Classical spins with Kitaev and off-diagonal terms on the lattice of corner-sharing octahedra, with J₁, K₁ and Γ₁

The infinite lattice of corner-sharing octahedra consists of the integer points (x, y, z) with exactly one odd coordinate, with metric R² = x² + y² + z². Each site has a classical unit vector S in three dimensions, and each pair of class 1 has the energy J₁ S·S′ + K₁ S_γS′_γ − Γ₁ n_αn_β(S_αS′_β + S_βS′_α). For the separation (x, y, z) from S to S′, n is the shortest integer vector along it, γ is the axis on which n vanishes, and α, β are the axes on which n is not zero.

class | R² | example | pairs per site
1 | 2 | (1,0,0) to (0,1,0) | 4

Bound the ground-state energy per site, E₀, for (J₁, K₁, Γ₁) = (1, −2, −2), (−1, −2, −5), (1, 3, −2) and (−2, 5, −1).

Lower bounds given as decimals are rounded down. Gaps come from the printed bounds.

The Luttinger–Tisza method relaxes |S| = 1 on every site to ⟨|S|²⟩ = 1 on average. The energy is then a quadratic form in Fourier modes, so E₀ ≥ min λ(k), where λ is the lowest eigenvalue of Λ = ½ Σ M e^(ik·r), summed over the separations r from one sublattice to another, with M the matrix of a bond S·MS′. Here k·r = ux + vy + wz, and the sublattices are those of (0,0,1), (0,1,0) and (1,0,0). The nonzero upper entries are
Λ(1x,2x) = 2J₁ cos v cos w + 2K₁ cos v cos w
Λ(1x,3x) = Λ(1z,3z) = 2J₁ cos u cos w
Λ(1x,3z) = Λ(1z,3x) = 2Γ₁ sin u sin w
Λ(1y,2y) = Λ(1z,2z) = 2J₁ cos v cos w
Λ(1y,2z) = Λ(1z,2y) = 2Γ₁ sin v sin w
Λ(1y,3y) = 2J₁ cos u cos w + 2K₁ cos u cos w
Λ(2x,3x) = Λ(2y,3y) = 2J₁ cos u cos v
Λ(2x,3y) = Λ(2y,3x) = 2Γ₁ sin u sin v
Λ(2z,3z) = 2J₁ cos u cos v + 2K₁ cos u cos v

Symmetric points of the zone, with some exact eigenvalues, are:
k₁ = (0°, 0°, 0°): −2J₁ − 2K₁ (×3), and six more
k₂ = (90°, 0°, 0°): −2J₁ − 2K₁, −2J₁ (×2), 0 (×3), 2J₁ (×2), 2J₁ + 2K₁
k₃ = (90°, 90°, 0°): −2Γ₁ (×2), 0 (×5), 2Γ₁ (×2)
k₄ = (90°, 90°, 90°): −2Γ₁ (×5), 2Γ₁ (×3), 4Γ₁

For (1, −2, −2), the largest singular value of M is 3 in class 1, so term by term E₀ ≥ −4·3 = −12.
In floating point, λ = −4, −2, −4, −8 at the symmetric points. The least found is −8, at k₄. A grid of N steps along each reciprocal period misses at most B(2π/N)²/8, where B sums bounds on Λ's second derivatives in those phases. With B = 9, the grids N = 8, 64, 8192 (refined only where needed, in interval arithmetic) each have the least λ = −8, and so prove E₀ ≥ −8.70, −8.011, −8.0001, in 0.4 s.
Noncoplanar spins with periods (2,2,0), (2,0,2), (0,2,2), pointing along [−1,0,0] at (1,0,0); [0,−1,0] at (0,1,0); [0,0,−1] at (0,0,1); [1,0,0] at (3,0,0); [0,1,0] at (2,1,0); [0,0,1] at (2,0,1), have energies per site, coupling by coupling, of (0, 0, −8) and E = −8. So −8.0001 ≤ E₀ ≤ −8. Relative to the size of the upper bound, the gaps were 50% (terms) and 0.0013% (Luttinger–Tisza, all from the grid and rounding).

For (−1, −2, −5), the largest singular value of M is 6 in class 1, so term by term E₀ ≥ −4·6 = −24.
Here λ = −7.1231, −6, −10, −20 at the symmetric points. The least found is −20, at k₄. With B = 18, the grids N = 8, 64, 8192 each have the least λ = −20, and so prove E₀ ≥ −21.4, −20.022, −20.0001, in 0.4 s.
Noncoplanar spins with periods (2,2,0), (2,0,2), (0,2,2), pointing along [−1,0,0] at (1,0,0); [0,−1,0] at (0,1,0); [0,0,−1] at (0,0,1); [1,0,0] at (3,0,0); [0,1,0] at (2,1,0); [0,0,1] at (2,0,1), have energies (0, 0, −20) and E = −20. So −20.0001 ≤ E₀ ≤ −20. The gaps were 20% (terms) and 0.00050% (Luttinger–Tisza, all from the grid and rounding).

For (1, 3, −2), the largest singular value of M is 4 in class 1, so term by term E₀ ≥ −4·4 = −16.
Here λ = −8, −8, −4, −8 at the symmetric points. The least found is −8, at k₁, k₂ and k₄. With B = 21/2, the grids N = 8, 64, 256 each have the least λ = −8, and so prove E₀ ≥ −8.81, −8.013, −8.0008, in 10 s.
Coplanar spins with periods (2,0,0), (0,2,0), (0,0,2), pointing along [0,−1,1] at (1,0,0); [1,0,−1] at (0,1,0); [−1,1,0] at (0,0,1), have energies (−2, −6, 0) and E = −8. So −8.0008 ≤ E₀ ≤ −8. The gaps were 100% (terms) and 0.010% (Luttinger–Tisza, all from the grid and rounding).

For (−2, 5, −1), the largest singular value of M is 3 in class 1, so term by term E₀ ≥ −4·3 = −12.
Here λ = −6, −6, −2, −4 at the symmetric points. The least found is −6, at k₁ and k₂. With B = 9, the grids N = 8, 64, 256 each have the least λ = −6, and so prove E₀ ≥ −6.70, −6.011, −6.0007, in 10 s.
Coplanar spins with periods (2,0,0), (0,2,0), (0,0,2), pointing along [0,−1,1] at (1,0,0); [−1,0,−1] at (0,1,0); [1,1,0] at (0,0,1), have energies (4, −10, 0) and E = −6. So −6.0007 ≤ E₀ ≤ −6. The gaps were 100% (terms) and 0.012% (Luttinger–Tisza, all from the grid and rounding).